TM gap above band 6 of a centred rectangular photonic crystal of square rods, with plane group c2mm

Light in the plane of an infinite crystal obeys −∇²E = (2πν)² εE, for the field perpendicular to the plane, where ν is 1 over the vacuum wavelength. The cell is spanned by perpendicular vectors of lengths 1 and 1.5, with the extra translation (1/2, 1/2). With centres in fractional coordinates, ε = 12 in squares of side 0.14 (parallel to the axes) centred at (1/4, 1/4) and (1/4, 3/4); ε = 12 in a square of side 0.22 (parallel to the axes) centred at (0, 1/2); and ε = 1 elsewhere. Bound max ν₆(k) and min ν₇(k) over the Brillouin zone.

Bounds, including that on |k|, are rounded outwards (lower ones down, upper ones up). So are the percentages that bound gap/midgap, which come from the printed bounds on ν.

Wave vectors are listed in the reciprocal basis, so exp(2πi G·r) is periodic for integers G = (h, j) with h + j even, and |G|² = h² + (4/9)j². The squares fill f = 4×0.14²/1.5 ≈ 0.05227 and 2×0.22²/1.5 ≈ 0.06453 of the cell. So ε has mean 2.285 and Fourier coefficients 11 × Σ f F S, where F is the product of sin x/x at x = π × side × each Cartesian component of G, and S is the mean of exp(−2πi G·r) over the centres. These are the first few, with each entry calculated from unrounded values:

G | G² | F | S | coefficient
(1, 1) | 13/9 | 0.954, 0.890 | 0, −1 | −0.632
(0, 2) | 16/9 | 0.944, 0.864 | −1, 1 | 0.071
(2, 0) | 4 | 0.876, 0.711 | −1, 1 | 0.0008
(1, 3) | 5 | 0.848, 0.655 | 0, −1 | −0.465
(2, 2) | 52/9 | 0.827, 0.614 | 1, 1 | 0.911
(0, 4) | 64/9 | 0.786, 0.523 | 1, 1 | 0.823
(3, 1) | 85/9 | 0.724, 0.408 | 0, −1 | −0.290

Write [g] for a function's matrix in the kept plane waves. Ritz's method, with [ε], gives upper bounds. By Cauchy–Schwarz, multiplication by a positive g is at least the operator that is [1/g]⁻¹ on those waves and 0 on the rest. Apply that to g = c − ε, with a constant c > 12. The omitted waves then decouple and see ε = c. So replacing [ε] by c − [1/g]⁻¹ gives lower bounds, so long as each omitted wave has |k + G|² ≥ cν².

Symmetry and time reversal leave 1/4 of the zone, a quadrilateral with corners Γ = (0, 0), (0, 1), (13/18, 0) and (5/18, 1). There |k| ≤ 0.723, so c = (least omitted |G| − 0.723)²/1.24², rounded down, serves up to ν = 1.24. Where a coarse search puts the edges:

waves | next G² | c | ν₆ at (13/36, 0) | ν₇ at Γ | time
17 | 64/9 | 2.45 | ≤ 1.133, no lower bound | ≤ 1.172, no lower bound | 2 ms
43 | 20 | 9.14 | ≤ 1.029, no lower bound | ≤ 1.142, no lower bound | 3 ms
133 | 541/9 | 32.1 | [0.994, 1.006] | [1.082, 1.107] | 22 ms
347 | 149 | 85.7 | [1.0017, 1.0038] | [1.0973, 1.1022] | 0.2 s

With 347 waves, the symmetry points and corners have:

k | vacuum ν² | ν₆ | ν₇
Γ | 0, 13/9 (×4), 16/9 (×2) | [0.972, 0.974] | [1.097, 1.103]
(1/2, 1/2) | 13/36 (×2), 5/4 (×2), 85/36 (×2), 109/36 (×2) | [0.990, 0.994] | [1.153, 1.159]
(0, 1) | 4/9 (×2), 1 (×2), 25/9 (×4) | [0.883, 0.888] | [1.117, 1.123]
(13/18, 0) | 0.52 (×3), 1.63, 2.30 (×2), 3.41 (×4) | [0.926, 0.930] | [1.135, 1.141]

The quadratic form is convex in k. So on a triangle, the top Ritz value in the centre's six lowest states is greatest at a corner, and bounds ν₆ from above. Five triangles give ν₆ ≤ 1.0517:

corners | its ν there
Γ, (0, 1), (5/36, 1/2) | 1.0414, 0.9225, 0.9156
Γ, (13/36, 0), (1/2, 1/2) | 1.0264, 1.0209, 1.0323
Γ, (1/2, 1/2), (5/18, 1) | 1.0517, 1.0372, 0.9496
(5/36, 1/2), (0, 1), (5/18, 1) | 0.9227, 0.8965, 0.9371
(13/36, 0), (13/18, 0), (1/2, 1/2) | 1.0322, 0.9617, 1.0130

For ν₇, take the lower-bound form, replace it by its tangent in k at the centre, and add a large penalty, of rank six, on its own six lowest states there. The least eigenvalue is then at most ν₇², and concave in k, so it's least at a corner. Five triangles give ν₇ ≥ 1.0111:

corners | its ν there
Γ, (0, 1), (5/36, 1/2) | 1.0241, 1.0717, 1.1300
Γ, (1/2, 1/2), (5/36, 1/2) | 1.0359, 1.1022, 1.1269
Γ, (13/18, 0), (1/2, 1/2) | 1.0111, 1.0917, 1.1272
(5/36, 1/2), (0, 1), (5/18, 1) | 1.1129, 1.1034, 1.1217
(5/36, 1/2), (1/2, 1/2), (5/18, 1) | 1.1162, 1.1167, 1.1164

Now bisect the worst cell repeatedly, each half keeping its parent's bound if that is better.

triangles | max ν₆ ≤ | min ν₇ ≥ | gap/midgap ≥ | time
2 + 2 | 1.1326 | 0.9814 | not proved | 0.1 s
5 + 5 | 1.0517 | 1.0111 | not proved | 0.4 s
20 + 20 | 1.0158 | 1.0929 | 7.3% | 1.9 s
80 + 80 | 1.0038 | 1.0973 | 8.9% | 8.5 s

So 1.0038 < ν < 1.0973 has no TM mode. Conversely ν₆ ≥ 1.0017 at (13/36, 0) and ν₇ ≤ 1.1022 at Γ, which encloses both edges and limits the ratio to 9.6%. Before rounding, the cutoff's uncertainty in those two levels makes up nearly all of the enclosures' combined width. Those two Ritz states hold 50% and 40% of their electric energy where ε = 12.

With 149 waves and other sizes:

side | max ν₆ | min ν₇
0.11, 0.19 | [1.040, 1.075] | [1.170, 1.197]
0.13, 0.21 | [1.002, 1.024] | [1.107, 1.142]
0.15, 0.23 | [0.975, 0.991] | [1.028, 1.066]
0.17, 0.25 | [0.955, 0.968] | [0.952, 0.983]

Raising ε anywhere lowers every frequency, so 1.024 < ν < 1.028 stays free of TM modes even if each side errs independently by up to 0.01.